Consistent marginals for the spin-1 Heisenberg chain with single-ion anisotropy

Each site n ∈ ℤ has a spin Sₙ of length 1 (ħ = 1), and

H = Σₙ [−Sₙ·Sₙ₊₁ + (Sᶻₙ)²].

Bound the ground-state energy per site, e, by requiring a cluster's density matrix to look translation invariant.

Gaps and percentages come from the printed, rounded numbers.

On S₁…S₄, sharing each term equally among its copies gives

K = −(1/3) (S₁·S₂ + S₂·S₃ + S₃·S₄) + (1/4) [(Sᶻ₁)² + (Sᶻ₂)² + (Sᶻ₃)² + (Sᶻ₄)²],

whose translates add up to H. The lowest sectors of K begin at −0.6563 for total Sᶻ = 0 (19 states), −0.595 for ±1 (16) and −0.453 for ±2 (10). So e ≥ −0.6563 (bounds are verified and rounded outwards). Averaged over translations, the true state has the same reduced density matrix (marginal) on S₁S₂S₃ and S₂S₃S₄, and minimizing ⟨K⟩ under that condition raises the bound to −0.6403. To see what matters, each row below requires one more operator to have the same mean on all its copies in the cluster. Each was picked for its gain and simplicity, from up to 13 tried at that step.

operator | copies' means in the previous optimal density matrix | e ≥ | part of the full gain so far
(Sᶻₙ)² | 0.224, 0.301, 0.301, 0.224 | −0.6438 | 78%
Sₙ·Sₙ₊₁ | 0.941, 0.896, 0.941 | −0.6403 | 100%

The multipliers of these conditions add terms that cancel between translates. Rounded, they give the certificate

K′ = −0.25 S₁·S₂ − 0.5 S₂·S₃ − 0.25 S₃·S₄ + 0.05 (Sᶻ₁)² + 0.45 (Sᶻ₂)² + 0.45 (Sᶻ₃)² + 0.05 (Sᶻ₄)².

The lowest sectors of K′ begin at −0.64074 for total Sᶻ = 0, −0.608 for ±1 and −0.511 for ±2. So e ≥ −0.6408. The last row's −0.6403 uses the multipliers before rounding, in a separate certificate.

On S₁…S₅, equal shares give −0.6441, and equal marginals on S₁…S₄ and S₂…S₅ give −0.6271.

operator | copies' means in the previous optimal density matrix | e ≥ | part of the full gain so far
(Sᶻₙ)² | 0.22, 0.30, 0.31, 0.30, 0.22 | −0.6325 | 68%
Sₙ·Sₙ₊₁ | 0.945, 0.897, 0.897, 0.945 | −0.6271 | 100%

Rounded, the multipliers of these conditions give

K″ = −0.15 S₁·S₂ − 0.35 S₂·S₃ − 0.35 S₃·S₄ − 0.15 S₄·S₅ + 0.05 (Sᶻ₁)² + 0.25 (Sᶻ₂)² + 0.4 (Sᶻ₃)² + 0.25 (Sᶻ₄)² + 0.05 (Sᶻ₅)².

The lowest sectors of K″ begin at −0.62741 for total Sᶻ = 0, −0.603 for ±1 and −0.540 for ±2. So e ≥ −0.6275. The last row's −0.6271 uses the multipliers before rounding, in a separate certificate.

Matrix-product states of bond dimension χ give e ≤ −0.593 (χ = 2), −0.600 (χ = 4) and −0.601 (χ = 8 to 32). The best product state found has −0.5625, so the correlation energy is about 0.0385. The table's three lower bounds impose no condition, equal means for the terms of H, and equal marginals. The gap from the third to −0.601 is given relative to the correlation energy.

cluster | states | no condition | terms of H | marginals | gap | time
S₁S₂ | 9 | −0.733 | −0.733 | −0.733 | 343% | 0.02 s
S₁S₂S₃ | 27 | −0.679 | −2/3 | −2/3 | 171% | 0.04 s
S₁…S₄ | 81 | −0.6563 | −0.6403 | −0.6403 | 102% | 0.05 s
S₁…S₅ | 243 | −0.6441 | −0.6271 | −0.6271 | 68% | 0.2 s

Hence −0.6271 ≤ e ≤ −0.601. The lower bound comes from the marginals on S₁…S₅, by a separate certificate that is not printed. On S₁…S₅, operators outside H add nothing to the digits of −0.6271.

uncertified mean | optimum on 4 spins | on 5 | trial state
Sₙ·Sₙ₊₁ | 0.929 | 0.926 | 0.918
(Sᶻₙ)² | 0.288 | 0.299 | 0.316

The optimum has entropy under 0.01 bits on S₁…S₄ but 1.15 on S₁S₂S₃, a drop that no translation-invariant state can have. On S₁…S₅ the drop is 1.2 bits.

With coefficient g on O = (Sᶻₙ)², equal marginals within S₁…S₅ and freshly optimized trial states with χ ≤ 16 give:

g | e ≥ | e ≤ | product state | gap | ⟨O⟩ at the optimum | in the trial state
0.25 | −0.8933 | −0.8844 | −0.8789 | 162% | 0.409 | 0.437
0.5 | −0.796 | −0.780 | −0.766 | 114% | 0.374 | 0.397
1 | −0.6271 | −0.601 | −0.5625 | 68% | 0.299 | 0.316
1.5 | −0.497 | −0.469 | −0.391 | 36% | 0.223 | 0.214
2 | −0.403 | −0.381 | −0.250 | 17% | 0.159 | 0.143